Effective mass along ∇x from the ground state's density, in a body-centred tetragonal lattice with space group I4/m

In the infinite continuum, H = −∇² + (∇²√ρ)/√ρ has ground state √ρ, where

ρ = 1 + 0.2 C₁ + 0.2 C₂
C₁ = cos x cos z + cos y cos z
C₂ = cos(2x − y) cos z + cos(x + 2y) cos z

The coordinates are the phases of the reciprocal basis vectors, in which ∇² = ∂x² + ∂y² + 0.75∂z². For small k along ∇x the lowest band is φ|k|². Bound φ = m/m*, which is also a mean-field condensate's superfluid fraction at this density.

Bounds are rounded outwards (lower ones down, upper ones up). Percentages come from the printed numbers.

For periodic u, the state √ρ exp(iκ(x + u)) has energy κ²J, where J = ⟨ρ|∇(x + u)|²⟩ is a mean over the cell. The best u is exact to order κ², so φ = min J. Term by term, 0.2 ≤ ρ ≤ 1.8, so φ ≥ 0.2. By Cauchy–Schwarz, any conserved current also gives a lower bound. A uniform one gives φ ≥ 1/⟨1/ρ⟩ ≥ 0.94, and straight streamlines (Leggett) the mean of each line's harmonic mean, φ ≥ 0.96. At fixed x, ρ averages to 1, so no u(x) improves on φ ≤ 1.

Any u has a residual r = ∇·ρ∇(x + u), and correcting it would lower J by exactly ⟨r (−∇·ρ∇)⁻¹ r⟩. Replacing ρ there by its extremes puts the minimum between J − R/0.2 and J − R/1.8, where R = ⟨r (−∇²)⁻¹ r⟩. These 27 waves are needed, with −∇²f = tf:

wave | t | mean square
f₁ = sin x cos z | 1.75 | 1/4
f₂ = sin(2x − y) cos z | 5.75 | 1/4
f₃ = sin(x + 2y) cos z | 5.75 | 1/4
f₄ = sin(x + y) | 2 | 1/2
f₅ = sin(x − y) | 2 | 1/2
f₆ = sin 2x | 4 | 1/2
f₇ = sin 2y | 4 | 1/2
f₈ = sin(x + y) cos 2z | 5 | 1/4
f₉ = sin(x − y) cos 2z | 5 | 1/4
f₁₀ = sin 2x cos 2z | 7 | 1/4
f₁₁ = sin 2y cos 2z | 7 | 1/4
f₁₂ = sin(2x + 2y) | 8 | 1/2
f₁₃ = sin(2x − 2y) | 8 | 1/2
f₁₄ = sin(3x + y) | 10 | 1/2
f₁₅ = sin(3x − y) | 10 | 1/2
f₁₆ = sin(x + 3y) | 10 | 1/2
f₁₇ = sin(x − 3y) | 10 | 1/2
f₁₈ = sin(2x + 2y) cos 2z | 11 | 1/4
f₁₉ = sin(2x − 2y) cos 2z | 11 | 1/4
f₂₀ = sin(3x + y) cos 2z | 13 | 1/4
f₂₁ = sin(3x − y) cos 2z | 13 | 1/4
f₂₂ = sin(x + 3y) cos 2z | 13 | 1/4
f₂₃ = sin(x − 3y) cos 2z | 13 | 1/4
f₂₄ = sin(4x − 2y) | 20 | 1/2
f₂₅ = sin(2x + 4y) | 20 | 1/2
f₂₆ = sin(4x − 2y) cos 2z | 23 | 1/4
f₂₇ = sin(2x + 4y) cos 2z | 23 | 1/4

∇x·∇C₁ = −f₁ and ∇x·∇C₂ = −2 f₂ − f₃. So u = 0 has r = −0.2 f₁ − 0.4 f₂ − 0.2 f₃ and R = 0.2²×(1/4)/1.75 + 0.4²×(1/4)/5.75 + 0.2²×(1/4)/5.75 ≈ 0.01441, giving 0.927 ≤ φ ≤ 0.992, which gains nothing from below. Next vary u in f₁, f₂ and f₃.

−∇·(C₁∇f₁) = (1/4) f₄ + (1/4) f₅ + (1/2) f₆ + (5/8) f₈ + (5/8) f₉ + (7/8) f₁₀
−∇·(C₂∇f₁) = (1/4) f₅ − (1/8) f₉ − (3/8) f₁₁ + (1/2) f₁₂ + (3/4) f₁₅ + (7/8) f₁₈ + (9/8) f₂₁
−∇·(C₁∇f₂) = (3/4) f₅ + f₆ + (9/8) f₉ + (11/8) f₁₀ + (3/2) f₁₃ + (7/4) f₁₅ + (15/8) f₁₉ + (17/8) f₂₁
−∇·(C₂∇f₂) = (5/4) f₁₄ + (5/4) f₁₇ + (13/8) f₂₀ + (13/8) f₂₃ + (5/2) f₂₄ + (23/8) f₂₆
−∇·(C₁∇f₃) = (3/4) f₄ + f₇ + (9/8) f₈ + (11/8) f₁₁ + (3/2) f₁₂ + (7/4) f₁₆ + (15/8) f₁₈ + (17/8) f₂₂
−∇·(C₂∇f₃) = (5/4) f₁₄ − (5/4) f₁₇ + (13/8) f₂₀ − (13/8) f₂₃ + (5/2) f₂₅ + (23/8) f₂₇

With coefficients c₁, c₂ and c₃, J = 1 + 0.1 c₁ + 0.2 c₂ + 0.1 c₃ + 0.4375 c₁² + 1.4375 c₂² + 1.4375 c₃². Near its minimum, u = −0.11 f₁ − 0.07 f₂ − 0.03 f₃ has J ≈ 0.98563 and
r = −0.0075 f₁ + 0.0025 f₂ − 0.0275 f₃ + 0.01 f₄ + 0.0215 f₅ + 0.025 f₆ + 0.006 f₇ + 0.0205 f₈ + 0.02675 f₉ + 0.0385 f₁₀ + 0.02 f₁₂ + 0.021 f₁₃ + 0.025 f₁₄ + 0.041 f₁₅ + 0.0105 f₁₆ + 0.01 f₁₇ + 0.0305 f₁₈ + 0.02625 f₁₉ + 0.0325 f₂₀ + 0.0545 f₂₁ + 0.01275 f₂₂ + 0.013 f₂₃ + 0.035 f₂₄ + 0.015 f₂₅ + 0.04025 f₂₆ + 0.01725 f₂₇.
Then R ≈ 0.000730 (its largest parts being 16% from f₅, 12% from f₁₅ and 11% from f₆), so 0.9819 ≤ φ ≤ 0.9853. The best u has the symmetry of ∇x·∇ρ, and all such waves up to a cutoff give:

symmetrized waves in u | J ≤ | φ ≥ | φ ≤ | width/(1 − φ) | time
12 with t ≤ 5.75 | 0.9853 | 0.9829 | 0.9851 | 14% | 1 ms
30 with t ≤ 11.75 | 0.98497 | 0.98400 | 0.98486 | 5.6% | 5 ms
66 with t ≤ 20 | 0.98477 | 0.98455 | 0.98475 | 1.3% | 2 ms
146 with t ≤ 36 | 0.984716 | 0.984698 | 0.984714 | 0.10% | 8 ms
324 with t ≤ 62 | 0.9847104 | 0.9847090 | 0.9847102 | 0.0078% | 16 ms
474 with t ≤ 81.75 | 0.98470998 | 0.98470958 | 0.98470994 | 0.0024% | 32 ms

So 1.01552747 ≤ m*/m ≤ 1.01552785. Second order in ρ − 1 gives 1 − 0.01441, which is provably too high, by about 5.8% of 1 − φ. Along ∇z, φ lies in [0.9883, 0.9884], so that direction is lighter.

Changing the modulation gives:

ρ | second order | certified φ
1 + 0.1 C₁ + 0.1 C₂ | 0.9964 | [0.9963, 0.9964]
1 + 0.2 C₂ | 0.9913 | [0.9911, 0.9912]
1 + 0.2 C₁ | 0.9943 | [0.9942, 0.9943]